Where are the electrons of Np⁵⁺?

The neptunium ion Np⁵⁺ has 88 electrons and a fixed nucleus, with H = Σᵢ(−½∇ᵢ² − 93/rᵢ) + W (continuum, nonrelativistic, atomic units), where W sums 1/rᵢⱼ over 3828 pairs. Let n count the electrons within R of the nucleus. Bound ⟨n⟩ in an exact ground state, of energy E, for R = 0.022, 0.073, 0.19, 0.54 and 2.3 bohr.

Bounds are rounded outwards (lower ones down, upper ones up). The gap and percentages come from the printed numbers.

The Hartree–Fock determinant [Rn] 5f² ³H gives E ≤ −26326. So for any number t, a lower bound L on H + tn gives, in the ground state, t⟨n⟩ ≥ L − E ≥ L + 26326. Smearing the 88 electrons to Gaussians of width s lowers their repulsion, and their difference from a screening charge (charges q shaped like exp(−r²/a²)) has a positive Coulomb energy. Dropping that square gives Onsager's inequality W ≥ Σᵢu(rᵢ) − D, with u(r) = maxₛ[Σq erf(r/√(a² + s²))/r − 1/(√(2π)s)] and D = ΣΣqq′/√(π(a² + a′²)). That leaves independent electrons, whose lowest levels we add up. At t = 0, (q, a) = (3.8, 0.023), (15.1, 0.084), (37.7, 0.26), (30.2, 0.82) gives D ≤ 9947.13 (the unrounded sum of self-energies near 250, 1083, 2181, 444 and cross terms near 743, 619, 158, 2351, 624, 1493). At a few radii, with one term for each Gaussian and the smeared electron's self-energy last, adding the terms as rounded:

r | best s | u(r) | screened charge 93 − ru
0.01 | 0.012 | 157 + 200 + 163 + 42 − 33 = 529 | 87.7
0.03 | 0.017 | 109 + 191 + 163 + 42 − 23 = 482 | 78.5
0.1 | 0.035 | 38.0 + 132.9 + 154.6 + 41.3 − 11.4 = 355.4 | 57.5
0.3 | 0.083 | 12.7 + 50.3 + 110.6 + 39.6 − 4.8 = 208.4 | 30.5
1 | 0.30 | 3.80 + 15.10 + 37.69 + 27.02 − 1.33 = 82.28 | 10.7
3 | 1.2 | 1.27 + 5.03 + 12.56 + 10.03 − 0.33 = 28.56 | 7.3

Lower bounds on the filled levels of −½∇² − 93/r + u are 1s² −3810.45, 2s² −670.18, 2p⁶ −650.65, 3s² −173.55, 3p⁶ −163.55, 3d¹⁰ −144.39, 4s² −46.92, 4p⁶ −42.19, 4d¹⁰ −33.23, 4f¹⁴ −20.76, 5s² −12.66, 5p⁶ −10.75, 5d¹⁰ −7.34, 6s² −3.94, 6p⁶ −3.35, 5f² −3.31, so E ≥ −16805.20 − 9947.13 ≥ −26753. That gap, 427 or 1.6% of the upper bound's size, gets divided by t, so t can't be small, while a large t distorts the atom.

The term tn is a barrier of radius R for t > 0, which bounds the count from below, and a well for t < 0, which bounds it from above. The screening is refitted each time. The table has the best t tried from a round series, and, if that gives information, a smaller and a larger one.

R | t | L | count
0.022 | 1000 | −24809 | ≥ 1.5
0.022 | 2000 | −23096 | ≥ 1.6
0.022 | 5000 | −19763 | ≥ 1.3
0.022 | −700 | −28262 | ≤ 2.8
0.022 | −1500 | −30164 | ≤ 2.6
0.022 | −3000 | −34430 | ≤ 2.8
0.073 | 150 | −25309 | ≥ 6.7
0.073 | 300 | −23985 | ≥ 7.8
0.073 | 700 | −21163 | ≥ 7.3
0.073 | −150 | −28327 | ≤ 13.4
0.073 | −300 | −30051 | ≤ 12.5
0.073 | −700 | −35517 | ≤ 13.2
0.19 | 70 | −24885 | ≥ 20.5
0.19 | 150 | −23005 | ≥ 22.1
0.19 | 300 | −20534 | ≥ 19.3
0.19 | −50 | −28212 | ≤ 37.8
0.19 | −100 | −29812 | ≤ 34.9
0.19 | −200 | −33473 | ≤ 35.8
0.54 | 20 | −25578 | ≥ 37.4
0.54 | 50 | −24047 | ≥ 45.5
0.54 | 100 | −22192 | ≥ 41.3
0.54 | −20 | −27997 | ≤ 83.6
0.54 | −50 | −30091 | ≤ 75.3
0.54 | −100 | −34190 | ≤ 78.7
2.3 | 20 | −25230 | ≥ 54.8
2.3 | 50 | −23401 | ≥ 58.5
2.3 | 100 | −21010 | ≥ 53.1
2.3 | −700 | −88349 | ≤ 88.7 (no information)

For the barrier of height 300 and radius 0.073, (q, a) = (3.4, 0.023), (14.6, 0.092), (36.4, 0.26), (32.6, 0.77) gives D ≤ 9510.92 and, per electron, the lower bounds 1s² −3547.18, 2s² −526.88, 2p⁶ −466.83, 3s² −149.68, 3p⁶ −138.78, 3d¹⁰ −132.33, 4s² −40.83, 4p⁶ −36.42, 4d¹⁰ −29.40, 4f¹⁴ −22.22, 5s² −10.51, 5p⁶ −8.80, 5d¹⁰ −5.96, 6s² −3.38, 5f⁸ −3.01, so H + tn ≥ −14473.96 − 9510.92 ≥ −23985. Hence ⟨n⟩ ≥ (−23985 + 26326)/300 ≥ 7.8.

For the well of depth 300 and radius 0.073, (q, a) = (3.4, 0.021), (16.2, 0.072), (36.7, 0.25), (30.3, 0.78) gives D ≤ 10649.20 and, per electron, the lower bounds 1s² −4066.76, 2p⁶ −863.58, 2s² −846.99, 3s² −187.61, 3p⁶ −175.90, 3d¹⁰ −174.65, 4s² −49.10, 4p⁶ −44.05, 4d¹⁰ −39.41, 4f¹⁴ −17.67, 5s² −12.96, 5p⁶ −10.97, 5d¹⁰ −8.45, 6s² −4.06, 6p⁶ −3.46, 5f² −2.85, so H + tn ≥ −19400.90 − 10649.20 ≥ −30051. Hence ⟨n⟩ ≤ (−30051 + 26326)/(−300) ≤ 12.5.

Taking the best rows, and that the count lies between 0 and 88:

R | subshells with ⟨r⟩ < R | determinant's count | certified count | enclosed charge 93 − ⟨n⟩
0.022 | 1s | 2.1 | 1.6 to 2.6 | 90.4 to 91.4
0.073 | 1s 2s 2p | 10.0 | 7.8 to 12.5 | 80.5 to 85.2
0.19 | 1s 2s 2p 3s 3p 3d | 27.7 | 22.1 to 34.9 | 58.1 to 70.9
0.54 | 1s 2s 2p 3s 3p 3d 4s 4p 4d 4f | 59.9 | 45.5 to 75.3 | 17.7 to 47.5
2.3 | 1s 2s 2p 3s 3p 3d 4s 4p 4d 4f 5s 5p 5d 5f 6s 6p | 87.0 | 58.5 to 88.0 | 5.0 to 34.5

The intervals span 48%, 47%, 46%, 50% and 34% of the determinant's counts. On average at most 29.5 electrons lie beyond 2.3 bohr.